Ground-state bootstrap of a chain of quartic oscillators

On the whole of ℝ⁴, with ħ = 1, H = ½(p_x² + p_y² + p_z² + p_w²) + V and
  V = 0.5(x² + y² + z² + w²) + 0.25(x⁴ + y⁴ + z⁴ + w⁴) + 2[(x − y)² + (y − z)² + (z − w)²].
Bound the ground energy E₀ on both sides.

Bounds, including derived ones, are rounded outwards (lower ones down, upper ones up). Widths and growth factors come from the printed numbers, and keep two significant digits.

Expanded, V = 0.25x⁴ + 0.25y⁴ + 0.25z⁴ + 0.25w⁴ + 2.5x² − 4xy + 4.5y² − 4yz + 4.5z² − 4zw + 2.5w². The ground state is invariant under (x, y, z, w) → (−x, −y, −z, −w) and (x, y, z, w) → (w, z, y, x). The partial derivatives of V are
  V_x = x³ + 5x − 4y
  V_y = y³ − 4x + 9y − 4z
  V_z = z³ − 4y + 9z − 4w
  V_w = w³ − 4z + 5w
Stationarity, ⟨[H, O]⟩ = 0, gives
  O = xp_x: ⟨p_x²⟩ = ⟨x⁴⟩ + 5⟨x²⟩ − 4⟨xy⟩
  O = yp_y: ⟨p_y²⟩ = ⟨y⁴⟩ − 4⟨xy⟩ + 9⟨y²⟩ − 4⟨yz⟩
  O = xp_y − yp_x: −⟨x³y⟩ + ⟨xy³⟩ − 4⟨x²⟩ + 4⟨xy⟩ − 4⟨xz⟩ + 4⟨y²⟩ = 0
  O = xp_z − zp_x: −⟨x³z⟩ + ⟨xz³⟩ − 4⟨xy⟩ + 4⟨xz⟩ − 4⟨xw⟩ + 4⟨yz⟩ = 0
  O = yp_w − wp_y: −⟨y³w⟩ + ⟨yw³⟩ + 4⟨xw⟩ − 4⟨yz⟩ − 4⟨yw⟩ + 4⟨zw⟩ = 0
  O = zp_w − wp_z: −⟨z³w⟩ + ⟨zw³⟩ + 4⟨yw⟩ − 4⟨z²⟩ − 4⟨zw⟩ + 4⟨w²⟩ = 0
So E₀ = ⟨ε⟩, with ε = 0.75x⁴ + 0.75y⁴ + 0.75z⁴ + 0.75w⁴ + 5x² − 8xy + 9y² − 8yz + 9z² − 8zw + 5w².

Every state has ⟨O†O⟩ ≥ 0, and the ground state also has ⟨O†[H, O]⟩ ≥ 0, as O cannot lower its energy. For O = ∂_x + W, with a polynomial W, these are ⟨P⟩ ≥ 0 and ⟨N⟩ ≥ 0, where
  P = xV_x + W² − W_x, N = ½V_xx − 2WV_x + 0.5|∇W|², and likewise in the other variables.

From below:
  O = ∂_x + 2.1x − 0.83y − 0.13z − 0.05w: P₁ = x⁴ + 9.41x² − 7.486xy − 0.546xz − 0.21xw + 0.6889y² + 0.2158yz + 0.083yw + 0.0169z² + 0.013zw + 0.0025w² − 2.1
  O = ∂_y − 0.83x + 2.8y − 0.75z − 0.13w: P₂ = y⁴ + 0.6889x² − 8.648xy + 1.245xz + 0.2158xw + 16.84y² − 8.2yz − 0.728yw + 0.5625z² + 0.195zw + 0.0169w² − 2.8
  O = ∂_z − 0.13x − 0.75y + 2.8z − 0.83w: P₃ = z⁴ + 0.0169x² + 0.195xy − 0.728xz + 0.2158xw + 0.5625y² − 8.2yz + 1.245yw + 16.84z² − 8.648zw + 0.6889w² − 2.8
  O = ∂_w − 0.05x − 0.13y − 0.83z + 2.1w: P₄ = w⁴ + 0.0025x² + 0.013xy + 0.083xz − 0.21xw + 0.0169y² + 0.2158yz − 0.546yw + 0.6889z² − 7.486zw + 9.41w² − 2.1
  ε − 0.5P₁ − 0.5P₂ − 0.5P₃ − 0.5P₄ = 0.25x⁴ + 0.25y⁴ + 0.25z⁴ + 0.25w⁴ − 0.05915x² − 0.037xy − 0.027xz − 0.0058xw − 0.05415y² − 0.0158yz − 0.027yw − 0.05415z² − 0.037zw − 0.05915w² + 4.9
This is 4.86 plus a sum of squares, whose exact Gram matrix has size 11.
Hence E₀ ≥ 4.86.

Give weight 1 to x, y, z and w and weight 2 to each momentum. Both conditions, for all O up to a total weight, and stationarity, for products of two such O, form a semidefinite program in the moments. Its least and greatest ⟨H⟩ bound E₀, and its duals are checked exactly. The width between the bounds is relative to the zero-point energy, E₀ − min V ≈ 5.01.

constraints | free moments | lower | upper | width | seconds
⟨V⟩ with position moments only | 25 | 0 | none | — | 0.05
weight 2, without ⟨O†[H, O]⟩ ≥ 0 | 23 | 4.89 | none | — | 0.06
weight 2 (19 operators) | 23 | 4.89 | 5.17 | 0.056 | 0.1
weight 3 (55 operators) | 79 | 5.00978 | 5.0128 | 6.0×10⁻⁴ | 0.8
weight 4 (140 operators) | 209 | 5.00988746 | 5.0098907 | 6.5×10⁻⁷ | 12

Trial states give E₀ ≤ 5.347 (Hartree product) and E₀ ≤ 5.00988763 (15 oscillator states a variable). The bootstrap's upper bound passes the first at weight 2.

With constraints left out at weight 3, each bound's distance from the opposite end of the best interval, [5.00988746, 5.00988763], grows by the factor in brackets:

restriction | lower | upper
momenta appear in no product | 5.00909 (×7.4) | 5.079 (×24)
no O above weight 2 mixes variables | 5.0086 (×12) | 5.0159 (×2.1)
no O above weight 2 mixes three variables | 5.00978 (×1.0) | 5.0128 (×1.0)
⟨O†O⟩ only to weight 2 | 4.89 (×1100) | 5.17 (×55)
no O of weight 3 acts on x or w | 4.944 (×610) | 5.085 (×26)

The same constraints bound other means. The further columns are uncertified.

mean of | certified at weight 3 | a loose optimum at weight 2, without ⟨O†[H, O]⟩ ≥ 0 | Hartree product state
x² | [0.2503, 0.2515] | 0.2742 | 0.21
y² | [0.20999, 0.21071] | 0.23 | 0.16
xy | [0.07732, 0.07811] | 0.094 | 0 within 10⁻⁴
yw | [0.03458, 0.03527] | 0.047 | 0 within 10⁻⁴
x⁴ | [0.1837, 0.1883] | 0.07517 | 0.13
p_x² | [1.1286, 1.1305] | 1.07 | 1.19

The loose optimum has ⟨x⁴⟩/⟨x²⟩² = 1.00, as if |x| took a single value, while the true ratio is in [2.90, 3.01]. The covariance of x and y is in [0.07732, 0.07811], so they are correlated. The harmonic approximation min V + ½Σω, with min V ≈ 0 and ω ≈ 1, 1.83, 3, 3.83, gives 4.83, which is provably too low.